Limits on short-range order in an alloy on the honeycomb lattice

The infinite honeycomb lattice consists of the integer points (x, y) with x − y not divisible by 3, with metric R² = x² + xy + y². A fraction θ of the sites hold solute atoms (n = 1), and the rest host atoms (n = 0). Each symmetry class of pairs has a mean P = ⟨nᵢnⱼ⟩ and a Warren–Cowley parameter α = (P − θ²)/(θ − θ²).

class | R² | example | pairs per site
1 | 1 | (1,0) to (0,1) | 3/2
3 | 4 | (−1,0) to (1,0) | 3/2
4 | 7 | (−2,0) to (0,1) | 3

Bound α₄ from both sides, over all arrangements with (θ, α₁, α₃) = (1/2, 0.7, 0.15), (1/2, −1, −1), (1/3, 0.6, 0.4), (1/2, −0.9, −1), (1/6, −0.2, 0.4), (1/4, −0.25, −0.3), (1/3, 0.6, 0.5), (1/6, 0, 0.25) or (2/5, −0.1, 0.25).

An inequality that holds in every state of a small cluster can be averaged over all the cluster's symmetry images. That makes it a linear constraint on the moments (θ, P₁, P₃, P₄) in any configuration, periodic or not. Below, a, b, c, … are the values on a cluster's sites, in order, and brackets give the classes of their pairs. Coexisting domains of periodic structures attain any weighted mean of their moments.

For (1/2, 0.7, 0.15), P = (1 + α)/4.
Trivially P₁ ≥ 0, so α₁ ≥ −1. Let I be solute atoms only where x − y ≡ 2 mod 3 (2-site cell), with moments (1/2, 0, 0, 0). Pure I attains it.
On the pair a (1,0), b (0,1) [in class 1], L₁ = ⟨a(1−b)⟩ = θ − P₁ ≥ 0.
P₁ = θ − L₁ ≤ 1/2, so α₁ ≤ 1. Let II be the pure host, with moments (0, 0, 0, 0). Let III be the pure solute, with moments (1, 1, 1, 1). The mixture (1/2) II + (1/2) III attains it.

Now fix α₁ = 0.7, so that P₁ = 17/40.
On the 4-site cluster a (0,2), b (0,1), c (1,0), d (2,0) [ab, bc, cd in class 1; da in 3], one of a = b, b = c, c = d, d ≠ a must fail. Their failure rates obey 3(2θ − 2P₁) + (1 − 2θ + 2P₃) ≥ 1, or L₂ = 2θ − 3P₁ + P₃ ≥ 0.
P₃ = 3P₁ + L₂ − 2θ ≥ 11/40, so α₃ ≥ 1/10. Let IV be solute atoms only where x − y ≡ 1, 2 mod 6 (4-site cell), with moments (1/2, 1/3, 0, 1/3). The mixture (11/40) II + (9/20) IV + (11/40) III attains it.
On (−1,0), (1,0) [in class 3], L₃ = ⟨b(1−a)⟩ = θ − P₃ ≥ 0.
P₃ = θ − L₃ ≤ 1/2, so α₃ ≤ 1. Let V be solute atoms only at (0,1), (2,1), with periods (2,2), (−2,4) (8-site 2×2 cell), with moments (1/4, 0, 1/4, 0). The mixture (11/40) II + (3/10) V + (17/40) III attains it.

Now fix α₃ = 0.15, so that P₁ = 17/40 and P₃ = 23/80.
On the parallelogram a (2,0), b (1,0), c (0,1), d (−1,1) [ab, bc, cd in 1; da in 4], one of a = b, b = c, c = d, d ≠ a must fail. Their failure rates obey 3(2θ − 2P₁) + (1 − 2θ + 2P₄) ≥ 1, or L₄ = 2θ − 3P₁ + P₄ ≥ 0.
P₄ = 3P₁ + L₄ − 2θ ≥ 11/40, so α₄ ≥ 1/10. Let VI be solute atoms only at (0,−1), (1,−1), (−1,0), (1,0), (−1,1), (0,1), with periods (3,3), (−3,6) (18-site 3×3 cell), with moments (1/3, 2/9, 1/9, 0). Let VII be solute atoms only where x − y ≡ 1, 2, 4, 5 mod 12 (8-site cell), with moments (1/2, 5/12, 1/4, 1/4). The mixture (1/20) II + (9/80) VI + (3/4) VII + (7/80) III attains it.
On a (1,0), b (3,1), c (0,2), d (−1,0) [da in 3; ab, bc, cd in 4], one of a = b, b = c, c = d, d ≠ a must fail. Their failure rates obey 3(2θ − 2P₄) + (1 − 2θ + 2P₃) ≥ 1, or L₅ = 2θ + P₃ − 3P₄ ≥ 0.
P₄ = (2θ + P₃ − L₅)/3 ≤ 103/240, so α₄ ≤ 43/60. Let VIII be solute atoms only at (1,0), (5,0), (0,1), (5,1), (0,5), (1,5), with periods (3,3), (−3,6) (18-site 3×3 cell), with moments (1/3, 1/9, 0, 2/9). The mixture (11/40) II + (3/80) VIII + (2/5) IV + (23/80) III attains it. These bounds on α₄ span 31% of a lone pair's range, −1 to 1. They rule out α₄ = 0.

For (1/2, −1, −1), P = (1 + α)/4, so P₁ = 0 and P₃ = 0.
Trivially P₄ ≥ 0, so α₄ ≥ −1. Pure I attains it.
On the parallelogram a (2,0), b (−1,1), c (0,1), d (1,0) [bc, cd, da in 1; ab in 4], one of a = b, b ≠ c, c ≠ d, d ≠ a must fail. Their failure rates obey (2θ − 2P₄) + 3(1 − 2θ + 2P₁) ≥ 1, or L₆ = 1 − 2θ + 3P₁ − P₄ ≥ 0.
P₄ = 1 − 2θ + 3P₁ − L₆ ≤ 0, so α₄ ≤ −1. Pure I attains it. That forces α₄ = −1.

For (1/3, 0.6, 0.4), P = (1 + 2α)/9, so P₁ = 11/45 and P₃ = 1/5.
On a (1,0), b (2,0), c (−1,1), d (0,2), e (1,2) [ab, de in 1; ac, ad, be, cd in a further class 2, with R² = 3; ae, bd in 3; bc, ce in 4], the integer N = b+c+e−a−d has ⟨N⟩ = θ and ⟨N²⟩ = 5θ − 4P₁ − 4P₃ + 4P₄, so N(N−1) ≥ 0 gives L₇ = θ − P₁ − P₃ + P₄ ≥ 0.
P₄ = P₁ + P₃ + L₇ − θ ≥ 1/9, so α₄ ≥ 0. The mixture (1/5) II + (4/45) V + (3/5) VI + (1/9) III attains it.
P₄ = (2θ + P₃ − L₅)/3 ≤ 13/45, so α₄ ≤ 4/5. The mixture (2/5) II + (2/5) VIII + (1/5) III attains it. These bounds on α₄ span 53% of a lone pair's range, −1/2 to 1.

For (1/2, −0.9, −1), P = (1 + α)/4, so P₁ = 1/40 and P₃ = 0.
On a (1,0), b (2,0), c (0,2), d (−1,0) [ab in 1; bc, da in 3; cd in 4], one of a = b, b ≠ c, c ≠ d, d ≠ a must fail. Their failure rates obey (2θ − 2P₁) + 2(1 − 2θ + 2P₃) + (1 − 2θ + 2P₄) ≥ 1, or L₈ = 1 − 2θ − P₁ + 2P₃ + P₄ ≥ 0.
P₄ = 2θ + P₁ + L₈ − 1 − 2P₃ ≥ 1/40, so α₄ ≥ −9/10. The mixture (37/40) I + (3/40) IV attains it.
On the sites of L₇, N = a+b−c+d+e has ⟨N⟩ = 3θ and ⟨N²⟩ = 5θ + 4P₁ + 4P₃ − 4P₄, so (N−1)(N−2) ≥ 0 gives L₉ = 1 − 2θ + 2P₁ + 2P₃ − 2P₄ ≥ 0.
P₄ = (1 − 2θ + 2P₁ + 2P₃ − L₉)/2 ≤ 1/40, so α₄ ≤ −9/10. The mixture (37/40) I + (3/40) IV attains it. That forces α₄ = −9/10.

For (1/6, −0.2, 0.4), P = (1 + 5α)/36, so P₁ = 0 and P₃ = 1/12.
Trivially P₄ ≥ 0, so α₄ ≥ −1/5. The mixture (1/2) II + (1/3) V + (1/6) I attains it.
On a (0,−1), b (1,0), c (2,0), d (0,1) [bc, bd in 1; ab, cd in 2; ad in 3; ac in 4], N = b+c+d−a has ⟨N⟩ = 2θ and ⟨N²⟩ = 4θ + 4P₁ − 2P₃ − 2P₄, so N(N−1) ≥ 0 gives L₁₀ = θ + 2P₁ − P₃ − P₄ ≥ 0.
P₄ = θ + 2P₁ − P₃ − L₁₀ ≤ 1/12, so α₄ ≤ 2/5. Let IX be solute atoms only where x − y ≡ 1, 5 mod 9 (6-site cell), with moments (1/3, 0, 1/9, 2/9). The mixture (11/24) II + (1/6) V + (3/8) IX attains it. These bounds on α₄ span 50% of a lone pair's range, −1/5 to 1.

For (1/4, −0.25, −0.3), P = (1 + 3α)/16, so P₁ = 1/64 and P₃ = 1/160.
Trivially P₄ ≥ 0, so α₄ ≥ −1/3. Let X be solute atoms only where 4x − y ≡ 1, 2, 7, 19 mod 21 (14-site √7×√7 cell), with moments (2/7, 1/7, 0, 0). The mixture (151/320) II + (7/320) X + (9/160) VI + (9/20) I attains it.
On a (1,0), b (2,0), c (3,1), d (0,2) [ab in 1; ad, bc in 2; bd in 3; ac, cd in 4], N = a+b−c+d has ⟨N⟩ = 2θ and ⟨N²⟩ = 4θ + 2P₁ + 2P₃ − 4P₄, so N(N−1) ≥ 0 gives L₁₁ = θ + P₁ + P₃ − 2P₄ ≥ 0.
P₄ = (θ + P₁ + P₃ − L₁₁)/2 ≤ 87/640, so α₄ ≤ 47/120. Let XI be solute atoms only where 2x + 7y ≡ 1, 2, 10, 13, 26, 29 mod 36 (24-site cell), with moments (1/4, 0, 0, 1/8). The mixture (21/320) II + (59/80) XI + (9/160) IX + (9/64) VIII attains it. These bounds on α₄ span 54% of a lone pair's range, −1/3 to 1.

For (1/3, 0.6, 0.5), P = (1 + 2α)/9, so P₁ = 11/45 and P₃ = 2/9.
P₄ = P₁ + P₃ + L₇ − θ ≥ 2/15, so α₄ ≥ 1/10. The mixture (7/30) II + (2/15) V + (1/2) VI + (2/15) III attains it.
On a (2,−2), b (0,−1), c (1,−1), d (3,−1), e (−1,0), f (2,0), g (−1,1), k (0,1), l (2,1), m (0,2), o (1,2), add these lines, whose means follow the arrows:
  2(e + k + o) + a + c + d + f + g + m → 12θ
  2(eg + mo) → 4P₁
  af + bk + cd + kl → 4P₃
  −(bf + cl + cm + fg) − 2(ae + do) − 3(ak + dk + em + go) → −20P₄
  2ad + ce + ek + fo + ko − (ab + ck + dl + fk) − 2gm → 0, in class 2
  bm + gl − (co + ef) → 0, in a further class 5, with R² = 9
  am + dg − 2eo → 0, in a further class 6, with R² = 12
Over 2¹¹ states the least sum is 0, so L₁₂ = 3θ + P₁ + P₃ − 5P₄ ≥ 0.
P₄ = (3θ + P₁ + P₃ − L₁₂)/5 ≤ 22/75, so α₄ ≤ 41/50. The mixture (32/75) II + (2/25) IX + (7/25) VIII + (16/75) III attains it. These bounds on α₄ span 48% of a lone pair's range, −1/2 to 1. They rule out α₄ = 0.

For (1/6, 0, 0.25), P = (1 + 5α)/36, so P₁ = 1/36 and P₃ = 1/16.
Trivially P₄ ≥ 0, so α₄ ≥ −1/5. The mixture (19/36) II + (7/36) V + (1/8) VI + (11/72) I attains it.
P₄ = (3θ + P₁ + P₃ − L₁₂)/5 ≤ 17/144, so α₄ ≤ 13/20. The mixture (13/24) II + (3/8) IX + (1/16) VIII + (1/48) III attains it. These bounds on α₄ span 71% of a lone pair's range, −1/5 to 1.

For (2/5, −0.1, 0.25), P = (4 + 6α)/25, so P₁ = 17/125 and P₃ = 11/50.
On a cluster of 14 sites, optimized weights (not listed), checked on all 2¹⁴ states, give L₁₃ = 13 − 26θ + P₁ − 19P₃ + 60P₄ ≥ 0.
P₄ = (26θ + 19P₃ + L₁₃ − 13 − P₁)/60 ≥ 361/15000, so α₄ ≥ −2039/3600. Let XII be solute atoms only where x − y ≡ 1, 8 mod 9 (6-site cell), with moments (1/3, 1/9, 2/9, 0). Let XIII be solute atoms only at (0,−1), (1,−1), (−1,0), (1,0), (4,0), (5,0), (−1,1), (0,1), with periods (3,3), (−3,6) (18-site 3×3 cell), with moments (4/9, 7/27, 7/27, 2/27). Let XIV be solute atoms only at (0,−1), (1,−1), (−1,0), (1,0), (4,0), (−1,1), (0,1), (2,1), (0,5), with periods (3,3), (−3,6) (18-site 3×3 cell), with moments (1/2, 2/9, 1/3, 1/9). The mixture (561/1000) XII + (117/1000) XIII + (127/1000) I + (39/200) XIV only reaches −389/720.
P₄ = (3θ + P₁ + P₃ − L₁₂)/5 ≤ 389/1250, so α₄ ≤ 63/100. The mixture (42/625) II + (486/625) IX + (27/1250) VIII + (167/1250) III attains it. These bounds on α₄ span 72% of a lone pair's range, −2/3 to 1.

The searches whose results were kept took 1 s.